Weighted cluster bounds for the extended Hubbard model on the zigzag ladder at n = 1

Spin-½ electrons move on an infinite one-dimensional lattice. The bonds are of two types:
  α (first neighbours): j–(j+1), with t = 1, V = 1
  β (second neighbours): j–(j+2), with t = 0.5, V = 0.5
Each site has four bonds.

  H = Σ_bonds [−t T_ij + V q_i q_j] + Σ_sites (U/2) q_i²,

with T_ij = Σ_σ (c†_iσ c_jσ + h.c.) and q_i = n_i − 1. Here U = 2. There is n = 1 electron per site, and e is the ground-state energy per site. How well do clusters of 2 to 8 sites bound e from below?

Bounds are rounded outwards (lower ones down, upper ones up), and levels are rounded down unless marked “about”. Unless stated otherwise, gaps and percentages come from the printed numbers.

Single bonds. Sharing each site's terms equally among its bonds writes H as a sum of two-site operators h.
  α, 1 per cell: h = −T_12 + q_1 q_2 + 0.25(q_1² + q_2²). Its covalent and even ionic singlets form [[0, −2], [−2, −0.5]]. With N = 0 to 4 electrons the lowest levels are 1.5, −0.75, −0.25 − 0.25√65 ≥ −2.2656, −0.75 and 1.5.
  β, 1 per cell: h = −0.5 T_12 + 0.5 q_1 q_2 + 0.25(q_1² + q_2²). Its covalent and even ionic singlets form [[0, −1], [−1, 0]]. The levels are 1, −0.25, −1, −0.25 and 1.
The minima add, so e ≥ −2.2656 − 1 = −3.2656.

Upper bounds come from trial states. Uncorrelated sites, filled at random so as to minimize just the on-site terms, have energy 0. A Hartree–Fock state in a doubled cell (local spins up to 0.11, hardly any net spin) gives e ≤ −0.9803. Matrix-product states of bond dimension 16, 40 and 100 give e ≤ −1.0056, −1.0103 and −1.0110. A gap is the distance from a lower bound to −1.0110, relative to the energy 1.0110 gained over the uncorrelated sites.

Anderson's clusters. Averaging a ground state over the lattice's symmetries keeps its energy and gives equivalent terms equal means. So if a cluster operator h has the same total coefficient, for each type of term, as one cell of H − μ Σ q_i, then e = ⟨h⟩, which is at least the lowest level λ of h over all sectors of particle number and Sᶻ. Each bound has its own best μ, and a cluster's means refer to a mixture of the lowest states of h with the right density. The table gives the lower bound on e when each total is shared equally, and when the shares are optimized.
row | sites | shape | bonds | largest sector | equal weights | optimized | gap | seconds
(a) | 0 1 2 | triangle | 2α 1β | 9 | −1.3921 | −1.3921 | 38% | <0.1
(b) | 0 1 2 3 | two triangles | 3α 2β | 36 | −1.3835 | −1.1843 | 17% | 0.1
(c) | 0 1 2 3 4 | three triangles | 4α 3β | 100 | −1.2139 | −1.0936 | 8.2% | 0.2
(d) | 0 1 2 3 4 5 | four triangles | 5α 4β | 400 | −1.2080 | −1.0846 | 7.3% | 0.4
(e) | 0 1 2 3 4 5 6 | five triangles | 6α 5β | 1225 | −1.1475 | −1.0545 | 4.3% | 1
(f) | 0 1 2 3 4 5 6 7 | six triangles | 7α 6β | 4900 | −1.1491 | −1.0510 | 4.0% | 9
With equal weights (f) loses to some smaller cluster. Optimized, (c) with 5 sites beats every equal-weight row.

Number the sites as listed, from 1. Row (b) has bonds α 12 23 34, β 13 24. Its optimized weights, at μ = 1.5, round to
  h = −0.49(T_12 + T_34)/2 − 0.51 T_23 − 0.5(T_13 + T_24)/2 + 0.09(q_1² + q_4²)/2 + 0.91(q_2² + q_3²)/2 + 0.56(q_1 q_2 + q_3 q_4)/2 + 0.44 q_2 q_3 + 0.5(q_1 q_3 + q_2 q_4)/2 − 0.29(q_1 + q_4)/2 − 1.21(q_2 + q_3)/2.
With 0, 1, 2, … electrons the lowest levels are about 4.00, 1.33, −0.74, −1.188, −1.188, −1.161, −1.02, −0.33, 1.00. The proved minimum gives e ≥ −1.1880. A separate certificate, not shown, has less rounded coefficients, and its own minimum over all particle numbers gives −1.1843.

Row (c) has bonds α 12 23 34 45, β 13 24 35. Its optimized weights, at μ = 1.12, round to
  h = −0.35(T_12 + T_45)/2 − 0.65(T_23 + T_34)/2 − 0.26(T_13 + T_35)/2 − 0.24 T_24 + 0.55(q_2² + q_4²)/2 + 0.45 q_3² + 0.14(q_1 q_2 + q_4 q_5)/2 + 0.86(q_2 q_3 + q_3 q_4)/2 + 0.23(q_1 q_3 + q_3 q_5)/2 + 0.27 q_2 q_4 − 0.11(q_1 + q_5)/2 − 0.56(q_2 + q_4)/2 − 0.45 q_3.
The levels are about 3.62, 1.31, −0.42, −0.84, −1.094, −1.093, −1.096, −0.98, −0.67, 0.03, 1.38. The proved minimum gives e ≥ −1.0957. A separate certificate with less rounded coefficients gives −1.0936.

Row (d) has bonds α 12 23 34 45 56, β 13 24 35 46. Its optimized weights, at μ = 0.97, round to
  h = −0.17(T_12 + T_56)/2 − 0.5(T_23 + T_45)/2 − 0.33 T_34 − 0.2(T_13 + T_46)/2 − 0.3(T_24 + T_35)/2 + 0.04(q_1² + q_6²)/2 + 0.31(q_2² + q_5²)/2 + 0.65(q_3² + q_4²)/2 + 0.13(q_1 q_2 + q_5 q_6)/2 + 0.5(q_2 q_3 + q_4 q_5)/2 + 0.37 q_3 q_4 + 0.16(q_1 q_3 + q_4 q_6)/2 + 0.34(q_2 q_4 + q_3 q_5)/2 − 0.03(q_1 + q_6)/2 − 0.35(q_2 + q_5)/2 − 0.59(q_3 + q_4)/2.
The levels are about 3.47, 1.50, −0.05, −0.61, −1.03, −1.070, −1.085, −1.057, −1.01, −0.83, −0.50, 0.28, 1.53. The proved minimum gives e ≥ −1.0848. A separate certificate with less rounded coefficients gives −1.0846.

Row (e) has bonds α 12 23 34 45 56 67, β 13 24 35 46 57. In its certificate, at μ = 1.06, h is the sum over rows of the coefficient times the average of the operators.
operators | equal share | mean at equal shares (uncertified) | optimized coefficient, rounded
T_ij on α bonds, total −1:
  T_12, T_67 | 1/3 | 1.51 | −0.16
  T_23, T_56 | 1/3 | 1.14 | −0.35
  T_34, T_45 | 1/3 | 1.26 | −0.49
T_ij on β bonds, total −0.5:
  T_13, T_57 | 2/5 | 0.08 | −0.09
  T_24, T_46 | 2/5 | 0.12 | −0.25
  T_35 | 1/5 | 0.04 | −0.16
q_i², total 1:
  q_1², q_7² | 2/7 | 0.39 | −0.01
  q_2², q_6² | 2/7 | 0.46 | 0.25
  q_3², q_5² | 2/7 | 0.42 | 0.47
  q_4² | 1/7 | 0.44 | 0.29
q_i q_j on α bonds, total 1:
  q_1 q_2, q_6 q_7 | 1/3 | −0.29 | 0.05
  q_2 q_3, q_5 q_6 | 1/3 | −0.15 | 0.37
  q_3 q_4, q_4 q_5 | 1/3 | −0.19 | 0.58
q_i q_j on β bonds, total 0.5:
  q_1 q_3, q_5 q_7 | 2/5 | −0.04 | 0.07
  q_2 q_4, q_4 q_6 | 2/5 | −0.02 | 0.27
  q_3 q_5 | 1/5 | −0.02 | 0.16
q_i, total −1.06:
  q_1, q_7 | 2/7 | 0.19 | −0.04
  q_2, q_6 | 2/7 | −0.14 | −0.22
  q_3, q_5 | 2/7 | −0.07 | −0.49
  q_4 | 1/7 | 0.01 | −0.31
The levels are about 3.56, 1.77, 0.34, −0.31, −0.80, −0.96, −1.052, −1.055, −1.055, −1.00, −0.90, −0.67, −0.26, 0.39, 1.44. The proved minimum gives e ≥ −1.0550. A separate certificate with less rounded coefficients gives −1.0545. Equal weights let ⟨T_12⟩ exceed ⟨T_23⟩ by 0.37, and the optimum brings both to about 1.27.

Reweighting (e) gains 0.0930, or 68% of its gap at equal weights. By the unrounded bounds of separate runs, reweighting only q_i gives 18% of that gain, only q_i q_j gives 16%, only T_ij gives 13% and only q_i² gives 8%. Reweighting all but q_i gives 59%, all but q_i q_j gives 91%, all but T_ij gives 79% and all but q_i² gives 56%.

The gap 0.0435 of (e) splits among the terms of H by the difference of their uncertified means:
term | coefficient per site | mean in the bound | in the best trial state | part of the gap
T_ij on α bonds | −1 | 1.2719 | 1.2369 | 0.0350
T_ij on β bonds | −0.5 | 0.0136 | 0.0060 | 0.0038
q_i² | 1 | 0.4235 | 0.4168 | −0.0067
q_i q_j on α bonds | 1 | −0.1933 | −0.1839 | 0.0094
q_i q_j on β bonds | 0.5 | −0.0117 | −0.0081 | 0.0018
These approximate parts add up to 0.0433.

Result: −1.0510 ≤ e ≤ −1.0110, a gap of 4.0%. The lower bound comes from row (f), by a separate certificate that is not shown. The best mean-field energy found, −0.9803, is too high by 0.0307 to 0.0707.